Bottom of the lowest band, from local energies, in a simple cubic lattice with space group Pm3̄m

A particle in the infinite continuum has H = −∇² + V, where

V = −0.8 C₁ + 0.4 C₂
C₁ = cos x + cos y + cos z
C₂ = cos(x + y) + cos(x − y) + cyclic

Lengths are in units of a/2π and energies of (2πħ/a)²/2m, for a cube of side a. Reciprocal vectors G = (h, j, l) have integer entries, and |G|² = h² + j² + l². Bound the least energy E₀, which is measured from V's mean. “+ cyclic” adds the two images, under x → y → z → x, of all the terms before it in its sum.

Bounds are rounded outwards (lower ones down, upper ones up). Percentages come from the printed numbers.

Term by term V ≥ −(0.8×3 + 0.4×6) = −4.8, and subdividing the cell proves V ≥ v = −1.61. To improve on E₀ ≥ −1.61, write H = (∇ + ∇S)†·(∇ + ∇S) + ε, with S real and periodic. Here ε = V + ∇²S − |∇S|² is the local energy of exp(−S). The first term is nonnegative and annihilates exp(−S), so min ε ≤ E₀ ≤ max ε (Barta).

Build S from C₁ and C₂. Each symmetrized wave C below has −∇²C = tC, so its coefficient in ∇Cᵢ·∇Cⱼ is that in CᵢCⱼ times (tᵢ + tⱼ − t)/2.

wave | t | size at most
C₁ | 1 | 3
C₂ | 2 | 6
C₃ = cos x cos y cos z | 3 | 1
C₄ = cos 2x + cos 2y + cos 2z | 4 | 3
C₅ = cos 2x cos y + cos 2x cos z + cyclic | 5 | 6
C₆ = cos 2x cos y cos z + cyclic | 6 | 3
C₇ = cos(2x + 2y) + cos(2x − 2y) + cyclic | 8 | 6

C₁² = 3/2 + C₂ + (1/2) C₄, so |∇C₁|² = 3/2 − (1/2) C₄
C₁C₂ = 2 C₁ + 6 C₃ + C₅, so ∇C₁·∇C₂ = 2 C₁ − C₅
C₂² = 3 + 2 C₂ + 2 C₄ + 4 C₆ + (1/2) C₇, so |∇C₂|² = 6 + 2 C₂ − 4 C₆ − C₇

For S = s₁C₁ + s₂C₂, ε has mean −1.5 s₁² − 6 s₂², and its terms include C₁ times −0.8 − s₁ − 4 s₁s₂ and C₂ times 0.4 − 2 s₂ − 2 s₂².

The coefficients −0.8 and 0.2 would make ∇²S cancel V. Tuned for a term-by-term estimate, S = −0.47 C₁ + 0.17 C₂ gives
ε = −0.50475 − 0.0104 C₁ + 0.0022 C₂ + 0.11045 C₄ − 0.1598 C₅ + 0.1156 C₆ + 0.0289 C₇.
The waves add up to at most 1.8548 in size, so E₀ ≥ −2.360, which is no better than v.

Tuned for the true minimum, S = −0.41 C₁ + 0.14 C₂ gives
ε = −0.36975 − 0.1604 C₁ + 0.0808 C₂ + 0.08405 C₄ − 0.1148 C₅ + 0.0784 C₆ + 0.0196 C₇.
At (0, 0, π), ε ≈ −0.630, and subdivision proves −0.637 ≤ ε ≤ 1.90 everywhere.

Since min ε is concave in S, it can be maximized numerically, and then proved by subdivision. The listed waves join S in order of their terms' sizes in the last ε above. The shortfall is measured from the upper end of −0.48775 ≤ E₀ ≤ −0.48774, which Ritz's method and a Schur complement give in 952 fully symmetric functions (the ground state is positive, so it has that symmetry).

waves in S | rounded coefficients of C₁, C₂ | E₀ ≥ | relative shortfall | time
C₁ and C₂ | −0.40, 0.15 | −0.622 | 28% | 0.2 s
+ C₄, C₅ | −0.46, 0.14 | −0.569 | 17% | 3.7 s
+ C₃, C₆, C₇ | −0.45, 0.15 | −0.509 | 4.4% | 0.5 s
+ 7 more from the previous row's ε | −0.46, 0.15 | −0.4919 | 0.85% | 0.8 s

Add one wave to C₁ and C₂ and optimize again. C₃ with a rounded coefficient of 0.098 gives E₀ ≥ −0.600 (removing 16% of the shortfall), C₄ with −0.015 gives −0.610 (8.9%), C₅ with −0.013 gives −0.575 (35%) and C₆ with 0.0026 gives −0.613 (6.7%). C₇ removes little or nothing.

Second-order perturbation theory gives −0.8²×(3/2)/1 − 0.4²×3/2 ≈ −1.200, which is provably too low, by about 146% of |E₀|.